Weighted clusters for the spin-1/2 XY model on the bond-decorated quartz net, Δ = 0

Spins 1/2 sit on the infinite quartz net with an extra site on every bond. Its 3D cell has nine sites (A1 to A3, B1 to B6), and B6(0,0,1) is B6 shifted by (0,0,1) cells. Each cell's twelve bonds are equivalent, with J = 1: A1–B1, A1–B2, A1–B3, A1–B6(0,0,1), A2–B1, A2–B3(1,1,0), A2–B4, A2–B5(1,0,0), A3–B2(0,1,−1), A3–B4, A3–B5, A3–B6.
H = Σ J (SˣᵢSˣⱼ + SʸᵢSʸⱼ + Δ SᶻᵢSᶻⱼ) counts each bond once, with Δ = 0 and ħ = 1. Bound the ground-state energy per site, e.

Bounds are rounded outwards (lower ones down, upper ones up). Unless stated otherwise, gaps and percentages come from the printed numbers.

Let t be the mean of ⟨SˣSˣ + SʸSʸ⟩ over the bonds and z that of ⟨SᶻSᶻ⟩ over the bonds. Then e = (4/3)t. One bond splits by its total Sᶻ, with levels −0.5, 0.5, 0. Term by term, e ≥ −(4/3) × 0.5 > −0.6667.

Any state bounds e from above. These repeat a unit along the given cell vectors, perhaps with commuting or disjoint gates on top, so that interval arithmetic can evaluate them on the infinite lattice.
optimized unit | repeated by | e ≤
nine unentangled spins | (1,0,0) (0,1,0) (0,0,1) | −0.3333
nine spins with 12 commuting gates exp(−iθSᶻSᶻ), one a bond, in local axes | (1,0,0) (0,1,0) (0,0,1) | −0.3737
one 16-site and one 11-site cluster | (1,3,0) (1,0,0) (0,0,1) | −0.3634
one 15-site and one 12-site cluster joined by six 4-site gates | (1,1,−1) (1,0,1) (0,1,1) | −0.3763

For Anderson's cluster bound, spread one cell's total couplings, 12 for t and 0 for z, over the matching terms in a cluster, to make an operator W. Averaged over its symmetry copies, ⟨W⟩ = 9e in the ground state, so e ≥ λ/9 for its lowest eigenvalue λ. The weights can be tuned, and other terms added with weights that cancel over equivalent places, since neither changes that average. These are six of 50 clusters tried with tuned weights, each the best trade-off of bound and simplicity in its size range, except V, picked as a weaker contrast:
I, A1 with its four neighbours: A1, B1, B2, B3, B6(0,0,1)
II, A1 with its four neighbours and two further sites: A1, B1, B2, B3, B6(0,0,1), A2(−1,−1,0), A3(0,−1,1)
III, B1 with its two neighbours and six further sites: B1, A1, A2, B4, B6(0,0,1), B3, B3(1,1,0), B2, B5(1,0,0)
IV, B1 with its two neighbours and eight further sites: B1, A1, A2, B4, B6(0,0,1), B3, B3(1,1,0), B2, B5(1,0,0), A1(1,1,0), A2(−1,−1,0)
V, a dodecagon: A1, B1, A2, B4, A3, B5, A2(−1,0,0), B3(0,1,0), A1(0,1,0), B2(0,1,0), A3(0,0,1), B6(0,0,1)
VI, a bond with its four neighbours and eight further sites: A1, B1, B6(0,0,1), B3, B2, A2, B4, A3(0,0,1), B3(1,1,0), A2(−1,−1,0), B5(1,0,0), A3(0,−1,1), B4(0,0,1), B2(0,1,0)

The table has certified lower bounds on e, with the number of free weights in brackets. The gap is from a row's best bound to the best trial state's energy, relative to that energy's magnitude, 0.3763.
cluster | sites | bonds | equal weights | tuned weights | added pair terms | added four-site terms | gap | seconds
I | 5 | 4 | −0.4083 | none free | none free | none free | 8.5% | <0.1
II | 7 | 6 | −0.4317 | −0.4011 (4) | −0.4005 (6) | −0.4005 (17) | 6.4% | 0.3
III | 9 | 8 | −0.4002 | −0.3944 (6) | −0.3915 (12) | not run | 4.0% | 0.4
IV | 11 | 10 | −0.4157 | −0.3925 (8) | −0.3898 (22) | not run | 3.6% | 2
V | 12 | 12 | −0.4294 | −0.4294 (4) | −0.4294 (8) | not run | 14% | 0.5
VI | 14 | 13 | −0.4147 | −0.3904 (24) | not run | not run | 3.7% | 21
On IV, tuned weights close 59% of the gap from −0.4157 and added pair terms 6.9%. The 11 sites of IV beat the 12 of V by 0.0396.

Number the sites of IV from 1 to 11. Each row's terms share its weight evenly.
for | terms | equal weight | mean in a ground state of that W | tuned weight
t | 1–2, 1–3 | 2.4 | −0.272 | 6.1
t | 2–5, 3–4 | 2.4 | −0.319 | 1.4
t | 2–6, 3–7 | 2.4 | −0.211 | 2.6
t | 2–8, 3–9 | 2.4 | −0.319 | 1.4
t | 6–11, 7–10 | 2.4 | −0.436 | 0.5
z | 1–2, 1–3 | 0 | −0.053 | −2.6
z | 2–5, 3–4 | 0 | −0.078 | 1.3
z | 2–6, 3–7 | 0 | −0.034 | 0.1
z | 2–8, 3–9 | 0 | −0.078 | 1.3
z | 6–11, 7–10 | 0 | −0.188 | −0.1
Equal weights let t be −0.436 on 6–11 but −0.211 on the equivalent 2–6. Tuning gives these two terms the weights 0.25 and 1.3, and both means become −0.294 in a mixture of the tuned W's lowest states. For total Sᶻ = 1/2, 3/2, 5/2, 7/2, 9/2, W's lowest levels are −3.5319, −3.4738, −3.3295, −3.0123, −1.8746, and no other sector goes below the least of them. With these rounded weights, interval Cholesky factorization proves W ≥ −3.5319, so e ≥ −0.3925.

That optimum still tells apart operators that the lattice makes equivalent. Added terms equalize the sets (a), (b) and (c) in turn, each the best of up to four tried, using three of the 14 further free weights.
set | added terms | mean just before its turn | weight
(a) | SˣSˣ + SʸSʸ on 2–4, 3–5 | −0.225 | 0.3
(a) | SˣSˣ + SʸSʸ on 8–11, 9–10 | −0.264 | −0.3
(b) | SˣSˣ + SʸSʸ on 2–9, 3–8 | −0.229 | 0.3
(b) | SˣSˣ + SʸSʸ on 4–10, 5–11 | −0.262 | −0.3
(c) | SˣSˣ + SʸSʸ on 1–6, 1–7 | 0.255 | −0.4
(c) | SˣSˣ + SʸSʸ on 4–9, 5–8 | 0.262 | 0.4
The ten earlier weights are now 4.3, 1.8, 2.6, 1.9, 1.4, −0.7, 0.6, 0.4, 0.6, −0.9. With this rounding, W ≥ −3.5199, so e ≥ −0.3911, a gain of 0.0014. With unrounded weights, the three steps bring 50.3%, 38.5% and 11.2% of the gain. The table's −0.3898 comes from a separate certificate, with all 22 free weights tuned to seven decimals.

The best lower bound is the table's entry for IV with added pair terms, whose certificate isn't printed. So −0.3898 ≤ e ≤ −0.3763, which is 0.0430 to 0.0565 below the unentangled state's −0.3333. Quantum Monte Carlo on 1296 sites at temperature 1/40 gives an uncertified −0.3788 ± 0.0001, 81% of the way from the lower bound to the upper.
uncertified mean | optimum of cluster IV | best trial state | difference × coefficient in e
t | −0.2923 | −0.2823 | 0.0133
z | −0.0580 | −0.0554 | 0.0000
The last column adds up to 0.0133, which differs from cluster IV's gap of 0.0135 owing to rounding.

Retuning cluster IV, without added terms, at other values of Δ gives these bounds, beside its uncertified means:
Δ | e ≥ | t | z
−0.6 | −0.3510 | −0.29 | −0.04
−0.4 | −0.3631 | −0.29 | −0.05
−0.2 | −0.3770 | −0.29 | −0.06
0.2 | −0.4093 | −0.29 | −0.07
0.4 | −0.4276 | −0.29 | −0.07
0.8 | −0.4681 | −0.29 | −0.08
Used as a trial state at another Δ, the original ground state has energy e + ((4/3)z)(Δ), which can't be below that row's bound. Since e ≤ −0.3763, Δ = 0.8 gives z ≥ (−0.4681 + 0.3763)/(16/15) ≥ −0.087 and Δ = −0.6 gives z ≤ (−0.3510 + 0.3763)/(−0.8) ≤ −0.031.